Bounds from closed walks for the mass-imbalanced Hubbard model on the simple cubic lattice at n = 1

Spin-½ electrons move on an infinite three-dimensional lattice. The bond vectors, in the lattice basis, are (1,0,0), (0,1,0), (0,0,1). Each site has six bonds.

  H = Σ_bonds [−t↑ T↑_ij − t↓ T↓_ij] + Σ_sites U d_i,

with T↑_ij = c†_i↑ c_j↑ + h.c., T↓_ij = c†_i↓ c_j↓ + h.c., n_i = n_i↑ + n_i↓ and d_i = n_i↑ n_i↓. Here t↑ = 1, t↓ = 0.2 and U = 4. There is n = 1 electron per site, with any magnetization, and e is the ground-state energy per site. What do closed walks prove about e and ⟨d⟩?

Bounds are rounded outwards (lower ones down, upper ones up). Gaps come from the printed bounds, as does the percentage after “at least”, which is rounded down.

The Langer–Mattis bound. The lattice is bipartite, so averaging over particle–hole conjugation makes every ⟨n_iσ⟩ = ½. Then b_iσ = (2n_i,−σ − 1)c_iσ has {b, b†} = 1 and ⟨{c, b†}⟩ = 0, so c and b obey Pauli's principle as two orbitals would. Since d = (c†b + b†c)/4 + n_σ/2, H is quadratic in them apart from U/4 per site, and a level ε of the spin-up hopping matrix gives the block [[ε, 5/6], [5/6, 0]] for spin up and 0.2 times that for spin down, with U shared in the ratio of the hoppings. Filling the negative levels gives
  e ≥ 1 − avg √(0.36ε² + 1),
where avg is the mean over that matrix's spectrum. Freezing the down spins on either sublattice, with equal probability, puts the up spins in a staggered potential ±2, so
  e ≤ 1 − avg √(0.25ε² + 1).

The band is ε = −2 cos k₁ − 2 cos k₂ − 2 cos k₃. Let w count the walks of j steps to each site. Then Σw², averaged over the start, is M_2j = avg ε^2j.
  From the origin, by j:
    1: 1 on (−1,0,0), (0,−1,0), (0,0,−1), (0,0,1), (0,1,0), (1,0,0). Σw² = 6.
    2: 6 on (0,0,0); 2 on (−1,−1,0), (−1,0,−1), (−1,0,1), (−1,1,0), (0,−1,−1), (0,−1,1), (0,1,−1), (0,1,1), (1,−1,0), (1,0,−1), (1,0,1), (1,1,0); 1 on (−2,0,0), (0,−2,0), (0,0,−2), (0,0,2), (0,2,0), (2,0,0). Σw² = 90.
    3: 15 on 6 sites; 6 on 8 sites; 3 on 24 sites; 1 on 6 sites. Σw² = 1860.
    4: 90 on (0,0,0); 48 on 12 sites; 28 on 6 sites; 12 on 24 sites; 6 on 12 sites; 4 on 24 sites; 1 on 6 sites. Σw² = 44730.
    5: 310 on 6 sites; 180 on 8 sites; 110 on 24 sites; 45 on 6 sites; 30 on 24 sites; 20 on 24 sites; 10 on 24 sites; 5 on 24 sites; 1 on 6 sites. Σw² = 1172556.
    6: 1860 on (0,0,0); 1200 on 12 sites; 795 on 6 sites; 480 on 24 sites; 300 on 12 sites; 210 on 24 sites; 90 on 8 sites; 66 on 6 sites; 60 on 48 sites; 30 on 24 sites; 20 on 12 sites; 15 on 24 sites; 6 on 24 sites; 1 on 6 sites. Σw² = 32496156.
So M_2 = 6, M_4 = 90, M_6 = 1860, M_8 = 44730, M_10 = 1172556 and M_12 = 32496156.

In x = ε², the square root has negative even derivatives and positive odd ones. So Gauss's quadrature overestimates its mean, and Radau's, with an extra node at x = 0, underestimates it.
  One Gauss node, at M_2: e ≥ 1 − √(0.36 × 6 + 1) ≥ −0.7777.
  One Radau node, at M_4/M_2 = 15 with weight M_2²/M_4 = 0.4: 1 − (0.6) × 1 − (0.4)√(0.25 × 15 + 1) gives e ≤ −0.4717.
More nodes are zeros of the orthogonal polynomials P_(j+1) = εP_j − a_j P_(j−1), with a_j = 6, 9, 85/9, 77/9, 60849/6545, ≈8.9000. Numbers marked ≈ are rounded from exact fractions, which the later steps use. An equation with ≈ has rounded coefficients, and the nodes solve the exact one. Each sum is of weight × square root, and its bound is certified from unrounded values.
  Gauss, to M_6: 9x² − 220x + 510 = 0 at 2.59330 and 21.85114; 0.82310 × 1.39054 + 0.17690 × 2.97765 ≈ 1.67130, so e ≥ −0.6713.
  Radau, to M_8: x² − 33x + 185 = 0 at 7.15923 and 25.84077; 0.41622 × 1.00000 + 0.48633 × 1.67027 + 0.09745 × 2.73134 ≈ 1.49469, so e ≤ −0.4946.
  Gauss, to M_10: x³ − 42.297x² + 412.26x − 526.83 ≈ 0 at 1.50080, 12.33279 and 28.46343; 0.67197 × 1.24108 + 0.26938 × 2.33234 + 0.05865 × 3.35363 ≈ 1.65894, so e ≥ −0.6590.
  Radau, to M_12: x³ − 51.197x² + 705.96x − 2173.3 ≈ 0 at 4.31506, 16.67212 and 30.20984; 0.31532 × 1.00000 + 0.47988 × 1.44179 + 0.16676 × 2.27333 + 0.03804 × 2.92446 ≈ 1.49755, so e ≤ −0.4975.
Walks of 16 steps give −0.6566 ≤ e ≤ −0.4979, and of 24 steps give −0.6560 ≤ e ≤ −0.4980, and of 32 steps give −0.6560 ≤ e ≤ −0.4981, in 0.1 s. By Radau's rule the lower formula is at most −0.6559.

Anderson's bound instead spreads one cell of H − μN over equivalent terms of an operator h on the sites 001 010 011 012 021 111, numbered from 1, and takes its lowest level over all particle numbers. Sites are named by position, so 100 is the site at (1,0,0). The best weights, at μ = 2, round to
  h = −0.6(T↓_13 + T↓_23 + T↓_34 + T↓_35 + T↓_36)/5 − 3(T↑_13 + T↑_23 + T↑_34 + T↑_35 + T↑_36)/5 + 4 d_3 − 2 n_3.
With 0, 1, 2, … electrons the lowest levels are about 0.00, −2.67, −2.895, −2.895, −2.895, −2.895, −2.895, −2.895, −2.895, −2.895, −2.895, −2.67, 0.00. The proved minimum gives e ≥ −2.8953 + 2 = −0.8953.
Below, U varies, and the best bounds' gap is relative to |upper bound|. The upper bound is the better of the frozen state and a staggered Fermi sea.
U | Langer–Mattis | cluster | upper bound | gap
1 | −1.0033 | −1.3793 | −0.9470 | 5.9%
2 | −0.8561 | −1.1859 | −0.7306 | 17%
4 | −0.6560 | −0.8953 | −0.4981 | 32%
8 | −0.4357 | −0.5602 | −0.3179 | 37%
16 | −0.2513 | −0.2811 | −0.1779 | 41%
The cluster is better in no row. At large U the two formulas tend to −4.32/|U| and −3/|U|.

At U = 4, a Hartree–Fock state in a doubled cell (local spins up to 0.42, hardly any net spin, densities that differ by up to 0.23 on equivalent sites) improves the upper bound to −0.5357, so at least 23% of the gap between the two 32-step bounds lies on the upper side. Thus −0.6560 ≤ e ≤ −0.5357. The lower bound comes from walks of 32 steps, by a separate certificate that is not shown. Since e is concave in U with slope ⟨d⟩, the chord to U = 8 gives ⟨d⟩ ≥ (−0.4357 + 0.5357)/4 ≥ 0.025, and that to U = 1 gives ⟨d⟩ ≤ (−0.5357 + 1.0033)/3 ≤ 0.156. Uncertified, the lower formula's slope is 0.079, and the best trial state has 0.079.